Confining the equilibrium size of ¹A₁g in two electrons on charges 1, 1/2, 1/2, 1/2 and 1/2 (centred square)

Two electrons move in the continuum around fixed point charges: X(2), X(3), X(4) and X(5) go round a square, at a distance R from X(1) at its centre. In atomic units Ĥ = h₁ + h₂ + 1/r₁₂ + C/R, with h = −∇²/2 − 1/r_X(1) − (1/2)/r_X(2) − (1/2)/r_X(3) − (1/2)/r_X(4) − (1/2)/r_X(5). Here C/R is the centres' exact repulsion, so C is 4·(1/2)/1 + 4·(1/4)/1.414 + 2·(1/4)/2 ≈ 2.957. The point group is D4h, with X(1) at (0, 0, 0)R and X(2) at (1.00, 0, 0)R and the others placed by symmetry. E(R) is the lowest level in ¹A₁g (totally symmetric). Where is its minimum, with the shape held fixed?

Bounds are rounded outwards (lower ones down, upper ones up), C is rounded down in the bound for small R, and each chord's constant term comes from its rounded slope. Gaps and percentages come from the printed numbers, and the gaps are rounded up.

At each size, h is replaced by certified lower bounds on its levels, and 1/r₁₂ by the smaller (Q r₁₂ Q)⁻¹ on a set Q of orbital pairs. That is Bazley's lower bound on E, and it also gives a ρ below the next level. A normalized ψ of K correlated Gaussians gives the upper bound λ, with residual r = (Ĥ − λ)ψ. For a shift c that makes Ĥ + c positive, (Ĥ − E)(Ĥ − ρ)/(Ĥ + c) ≥ 0. This weighted form of Temple's inequality puts E within the gap μ(ρ + c)/(ρ − λ) of λ, for a certified μ ≥ ⟨r|(Ĥ + c)⁻¹|r⟩, rounded up far enough to cover the rounding of λ. An uncertified scan with a small basis locates the well and guides the choice of sizes. At R = 2.03, where ρ = −0.346 and c = 3.244:

K | λ | weighted gap
8 | −0.8728 | 0.00542·2.898/0.5268 ≤ 0.0299
16 | −0.87470 | 0.000984·2.898/0.52870 ≤ 0.00540
32 | −0.875073 | 0.000124·2.898/0.529073 ≤ 0.000680
64 | −0.8751166 | 1.15×10⁻⁵·2.898/0.5291166 ≤ 0.0000630
128 | −0.87512034 | 9.89×10⁻⁷·2.898/0.52912034 ≤ 0.00000542

The well's lowest upper bound is U = −0.87512034, at R = 2.03. Other sizes, each with its own c, can do with fewer Gaussians where they lie well above that:

R | Bazley | ρ | K | λ | weighted gap | best lower bound L | seconds
0.9 | −0.4777 | 0.578 | 8 | −0.4416 | 0.00684·4.693/1.0196 ≤ 0.0315 | −0.4731 | 8.7
1.6 | −0.8706 | −0.176 | 32 | −0.851096 | 0.000114·3.076/0.675096 ≤ 0.000520 | −0.851616 | 10
1.91 | −0.8907 | −0.308 | 64 | −0.8737805 | 1.19×10⁻⁵·2.844/0.5657805 ≤ 0.0000599 | −0.8738404 | 24
1.995 | −0.8914 | −0.335 | 128 | −0.87502432 | 9.52×10⁻⁷·2.883/0.54002432 ≤ 0.00000509 | −0.87502941 | 68
2.017 | −0.8913 | −0.342 | 128 | −0.87511032 | 9.63×10⁻⁷·2.892/0.53311032 ≤ 0.00000523 | −0.87511555 | 87
2.03 | −0.8913 | −0.346 | 128 | −0.87512034 | 9.89×10⁻⁷·2.898/0.52912034 ≤ 0.00000542 | −0.87512576 | 71
2.039 | −0.8914 | −0.349 | 128 | −0.87511017 | 1.06×10⁻⁶·2.901/0.52611017 ≤ 0.00000585 | −0.87511602 | 74
2.06 | −0.8911 | −0.355 | 128 | −0.87503420 | 1.02×10⁻⁶·2.91/0.52003420 ≤ 0.00000571 | −0.87503991 | 74
2.15 | −0.8897 | −0.369 | 64 | −0.8739571 | 1.19×10⁻⁵·2.756/0.5049571 ≤ 0.0000650 | −0.8740221 | 25
2.5 | −0.8791 | −0.444 | 32 | −0.861897 | 0.000135·2.654/0.417897 ≤ 0.000858 | −0.862755 | 14
3.8 | −0.8051 | −0.549 | 16 | −0.79097 | 0.000917·2.593/0.24197 ≤ 0.00983 | −0.80080 | 12
8 | −0.6758 | −0.619 | 8 | −0.660 | 0.00684·2.832/0.041 ≤ 0.473 | −0.6758 | 10
17 | −0.6638 | −0.665 | 32 | −0.625 | no bound | −0.6638 | 12

Scaling lengths by R turns R²Ĥ into a kinetic energy plus R times a fixed potential, so R²E is concave and lies above its chords. Between sizes a and b, R²(E − U) is therefore at least its own chord less |U|(R − a)(b − R). Give each size with L > U the reach w = R√((L − U)/|U|), rounded down. By Cauchy–Schwarz, E stays above U between two sizes whose reaches add up to more than the step between them:

R | L − U | w | w + next w, against the step
0.9 | 0.40202034 | 0.61 | 0.872 > 0.7
1.6 | 0.02350434 | 0.262 | 0.335 > 0.31
1.91 | 0.00127994 | 0.073 | 0.0933 > 0.085
1.995 | 0.00009093 | 0.0203 | 0.02501 > 0.022
2.017 | 0.00000479 | 0.00471 | —
2.03 | −0.00000542 | no reach | —
2.039 | 0.00000432 | 0.00453 | 0.02423 > 0.021
2.06 | 0.00008043 | 0.0197 | 0.0958 > 0.09
2.15 | 0.00109824 | 0.0761 | 0.3731 > 0.35
2.5 | 0.01236534 | 0.297 | 1.397 > 1.3
3.8 | 0.07432034 | 1.1 | 4.91 > 4.2
8 | 0.19932034 | 3.81 | 12.16 > 9
17 | 0.21132034 | 8.35 | —

For small R, uniting the centres and dropping the electrons' repulsion (1s², charge 3) gives E ≥ −9 + 2.9571/R, which is at least 0.85 up to R = 0.3. Its reach there is 0.421, and 1.031 > 0.6 joins it to R = 0.9. Over R ≤ 17, then, E is lowest between R = 2.017 and 2.039 (±0.54%), which proves a local minimum. The chords there, rounded down to R²E ≥ 3.58969738 − 3.54482913R and 3.61316059 − 3.55638736R, keep E above −0.8751305 and −0.8751266, so that minimum is in [−0.8751305, −0.87512034]. Reaching R = 17 from there costs at least 0.21132034. The minimum is between 0.25012034 and 0.2501305 below separated centres with one 1s electron on a charge 1 and one 1s electron on a charge 1/2 (−1/2 − 1/8 = −0.625), a depth known to ±0.0020%. Other ways of breaking up, or of changing shape, may lie lower. Bazley's bounds alone first exceed U at R = 1.6 and 3.8, going outwards.